The transverse-field Ising model on a triangulated polyhedron with 10 vertices, at Γ = 0.5

With Pauli matrices on 10 sites, H = C − Γ Σ Xᵢ and C = Σ J ZᵢZⱼ over 24 bonds:
J = 1 on the path 1–2–…–10, 1–3, 1–4, 2–4, 2–5, 3–5, 3–6, 3–9, 4–8, 4–9, 5–8, 6–8, 6–9, 6–10, 7–10, 8–10
Bound the lowest energy E₀.

Bounds are rounded outwards (lower ones down, upper ones up), and the values g(b) are rounded down before they are summed. Errors come from the printed bounds.

C is least, −8, in 34 configurations, such as {1,5,7,9} down, which frustrates 2–3, 2–4, 3–4, 3–6, 4–8, 6–8, 6–10, 8–10. So −8 − 10×0.5 = −13 ≤ E₀ ≤ −8. Give each site half of its bonds' energy, of size at most ½Σ|J|. Xᵢ anticommutes with that, so E₀ ≥ −2×√(0.5² + 1.5²) − 2×√(0.5² + 2²) − 2×√(0.5² + 2.5²) − 4×√(0.5² + 3²) ≥ −24.550. That ignores frustration. Sharing out only 0.05C, and bounding the rest by C's minimum, E₀ ≥ −0.95×8 − 2×√(0.5² + 0.075²) − 2×√(0.5² + 0.1²) − 2×√(0.5² + 0.125²) − 4×√(0.5² + 0.15²) ≥ −12.750.

No off-diagonal element is positive, so E₀ ≥ min Hψ/ψ over configurations, for any ψ > 0 (Barta). Take ψ = r^(C/2) with r = 0.68. If flipping site i raises C by 2bᵢ, then Hψ/ψ = Σ g(bᵢ) with g(b) = −b/2 − 0.5×0.68ᵇ, which is at least −3.05 at b = 6, −2.573 at 5, −2.107 at 4, −1.658 at 3, −1.232 at 2, −0.84 at 1, −0.5 at 0, −0.236 at −1, −0.082 at −2, −0.091 at −3, −0.339 at −4, −0.939 at −5, −2.058 at −6. The worst configuration at each value of C:
C | configurations | down spins of the worst | Hψ/ψ
−8 | 34 | {1,5,7,9} | 2g(5) + 2g(3) + 6g(0) ≥ −11.462
−6 | 100 | {2,3,4,6,7,8} | g(5) + 2g(3) + g(2) + 5g(0) + g(−1) ≥ −9.857
−4 | 156 | {2,4,6} | g(6) + g(4) + g(2) + 2g(1) + g(0) + 2g(−1) + 2g(−2) ≥ −9.205
−2 | 200 | {1,5,9} | 2g(5) + g(3) + 3g(0) + 3g(−2) + g(−3) ≥ −8.641
0 | 180 | {1,3…7,9} | 2g(4) + g(2) + g(1) + 3g(−1) + 2g(−2) + g(−4) ≥ −7.497
2 | 124 | {1,5,7} | g(5) + 2g(3) + g(0) + 5g(−2) + g(−5) ≥ −7.738
4 | 88 | {3,4} | 2g(4) + g(1) + g(0) + 2g(−1) + g(−3) + 3g(−4) ≥ −7.134
6 | 48 | {1,6} | g(6) + g(3) + g(−1) + 3g(−2) + 2g(−3) + 2g(−4) ≥ −6.05
8 | 36 | {2,3} | g(4) + g(2) + g(1) + g(−1) + g(−2) + 2g(−3) + 2g(−4) + g(−6) ≥ −7.415
10 | 28 | {1,3} | g(4) + g(1) + g(0) + g(−2) + 3g(−3) + 2g(−4) + g(−6) ≥ −6.538
12 | 12 | {3} | g(6) + g(−1) + g(−2) + 3g(−3) + 3g(−4) + g(−6) ≥ −6.716
14 | 8 | {1,2} | g(2) + g(1) + 2g(−2) + 2g(−3) + g(−4) + g(−5) + 2g(−6) ≥ −7.812
16 | 4 | {2} | g(4) + g(−1) + 2g(−3) + 3g(−4) + g(−5) + 2g(−6) ≥ −8.597
18 | 4 | {1} | g(3) + g(−2) + g(−3) + 3g(−4) + 2g(−5) + 2g(−6) ≥ −8.842
24 | 2 | {} | 2g(−3) + 2g(−4) + 2g(−5) + 4g(−6) ≥ −10.97
So Barta's bound is E₀ ≥ −11.462.

The eigenvector certifies −10.13621 ≤ E₀ ≤ −10.13620. It has mean X ≈ 0.53, and weight ≈ 0.85 on the 34 minima of C. Optimized Barta and Rayleigh bounds, with sizes counted after symmetry, and errors from that upper end relative to the 2.1362 that it gains below −8:
  log ψ ∝ C (1 parameter): −11.456 (62%) and −9.731 (19%)
  a weight per bond (8 parameters): −10.980 (40%) and −9.892 (11%)
  + ZᵢZⱼ at distance 2 (15 parameters, 0.1 s): −10.456 (15%) and −10.097 (1.8%)
  + all ZᵢZⱼ (18 parameters): −10.427 (14%) and −10.101 (1.6%)
  + any function of each bᵢ (28 parameters, 0.2 s): −10.195 (2.8%) and −10.124 (0.57%)
Minimizing ⟨H⟩ subject only to ⟨O†O⟩ ≥ 0 needs no enumeration. It gives −11.193 (49%; 58 moments) with O spanned by 1 and single Paulis, −10.840 (33%; 158 moments) with bond ZZ too and −10.175 (1.8%; 1131 moments, 2 s) with all bond strings.

The two simple lower bounds at other fields, each retuned, with wC shared out among the sites and the rest bounded by C's minimum:
Γ | w | anticommutation ≥ | r | Barta ≥ | E₀ ≤
0.25 | 0.05 | −10.39 | 0.61 | −9.66 | −8.94
1 | 0.15 | −17.47 | 0.76 | −15.39 | −13.40
3 | 0.4 | −36.38 | 0.8765 | −33.15 | −31.49
10 | 1 | −103.00 | 0.9545 | −101.24 | −100.53